The one-dimensional soft-Coulomb model of [Li–He]²⁺

Three electrons on a continuous line repel by w(r) = 1/√(r² + 2.25), in atomic units. Fixed nuclei of charges 3 and 2 at x = −2 and 2 attract each with v(x) = −3/√((x + 2)² + 2.25) − 2/√((x − 2)² + 2.25). E is the lowest doublet, and E′ the lowest quartet. Nuclear repulsion is not included.

Bounds, including those on v, orbital energies and Onsager's cost, are rounded outwards (lower ones down, upper ones up). Gaps and the percentage recovered come from the printed numbers.

Cutting the line at ±12 with Neumann conditions can only lower E, and v ≥ −0.439 outside. With one, two or three electrons out there, their repulsion dropped and the rest bounded as below, the energy is at least −3.787 − 0.439 = −4.226, −2.140 − 2 × 0.439 = −3.018 or −3 × 0.439 = −1.317. So a lower bound for |x| < 12 holds on the whole line, up to −4.226.

At the nuclei, v(−2) = −2 − 2/√18.25 = −2.468 and v(2) = −3/√18.25 − 4/3 = −2.036. Inside the cuts, orbitals 1 to 4 have energies of at least −2.140, −1.805, −1.472, −1.150. Dropping w gives E ≥ −2 × 2.140 − 1.805 = −6.085.

Onsager: w is positive definite, so the three electrons with countercharges 1.7 and 1.1 at −2 and 2 have energy ≥ 0, self-terms included. In place of their repulsion, v becomes −1.3/√((x + 2)² + 2.25) − 0.9/√((x − 2)² + 2.25), at a cost of ½(3 + 1.7² + 1.1²)w(0) + 1.87w(4) ≤ 2.805. The new levels inside the cuts give E ≥ −2 × 0.893 − 0.700 − 2.805 = −5.291, recovering 70% of w's effect (about 1.13).

A preliminary trial state gives E ≤ −4.95. Bazley's inequality w ≥ P[P(w + c)⁻¹P]⁻¹P − c holds for any projection P and shift c > 0. If P keeps the orbital products with energy under the cutoff −4.95 + 3c, all others stay at or above −4.95, and a finite matrix gives the bound. Projected singly, the pairs in the orbitals (1,1,2), even or odd under exchange, would trade means for harmonic means:
pair | number | ⟨w⟩ | 1/⟨1/(w + 0.05)⟩ − 0.05
(1,1) even | 1 | 0.524 | 0.489
(1,2) odd | 1.5 | 0.367 − 0.051 ≈ 0.316 | 0.289
(1,2) even | 0.5 | 0.367 + 0.051 ≈ 0.418 | 0.362
First order is about −6.085 + 0.524 + 1.5 × 0.316 + 0.5 × 0.418 ≈ −4.878. The cutoff −4.8 keeps 15 doublets and gives −4.962. The best trial state's main configurations in the first eight orbitals have these uncertified weights.
orbitals | energy | in that matrix's lowest state | in the best trial state
(1,1,2) | −2 × 2.140 − 1.805 = −6.085 | 0.8740 | 0.8695
(1,1,3) | −2 × 2.140 − 1.472 = −5.752 | 0.0726 | 0.0730
(1,2,3) | −2.140 − 1.805 − 1.472 = −5.417 | 0.0251 | 0.0261
(1,1,4) | −2 × 2.140 − 1.150 = −5.430 | 0.0221 | 0.0227
(1,2,4) | −2.140 − 1.805 − 1.150 = −5.095 | 0.0025 | 0.0028
(1,2,2) | −2.140 − 2 × 1.805 = −5.750 | 0.0021 | 0.0016
(2,3,3) | −1.805 − 2 × 1.472 = −4.749 | left out | 0.0011
all others | – | 0.0016 | 0.0032

Rayleigh–Ritz with walls at ±12 gives upper bounds, and gaps are relative to w's effect, 1.13.
c | cutoff | Neumann states | lower | upper | gap | time
0.05 | −4.8 | 15 | −4.962 | −4.949 | 1.2% | 0.11 s
0.2 | −4.35 | 37 | −4.9548 | −4.9512 | 0.32% | 0.10 s
0.5 | −3.45 | 125 | −4.95288 | −4.95217 | 0.063% | 0.15 s
1 | −1.95 | 541 | −4.95246 | −4.95235 | 0.0097% | 0.47 s
1.5 | −0.45 | 1313 | −4.952402 | −4.952378 | 0.0021% | 2.2 s
With fewer states, Neumann cuts at ±4 give −5.069 inside but only −5.360 outside, and walls there give −4.828. Neumann cuts at ±6 give −4.955 inside and −4.736 outside, and walls there give −4.950. Altogether −4.952402 ≤ E ≤ −4.952378.

The same method encloses the other state.
state | bound without w (inside the cuts) | main orbitals and weight | lower | upper | minus E
lowest quartet | −5.417 | (1,2,3), 94% | −4.492080 | −4.492069 | [0.460298, 0.460333]

Moving the two nuclei gives:
distance | nuclear repulsion | that plus E | E′ − E
3 | 6w(3) = 1.7889 | [−3.48204, −3.48191] | [0.57142, 0.57161]
3.5 | 6w(3.5) = 1.5757 | [−3.52322, −3.52310] | [0.50545, 0.50562]
4 | 6w(4) = 1.4044938 | [−3.547909, −3.547884] | [0.460298, 0.460333]
4.5 | 6w(4.5) = 1.2649 | [−3.56521, −3.56510] | [0.43241, 0.43264]
5.5 | 6w(5.5) = 1.0525 | [−3.58997, −3.58965] | [0.41006, 0.41049]
The total falls at each step outwards.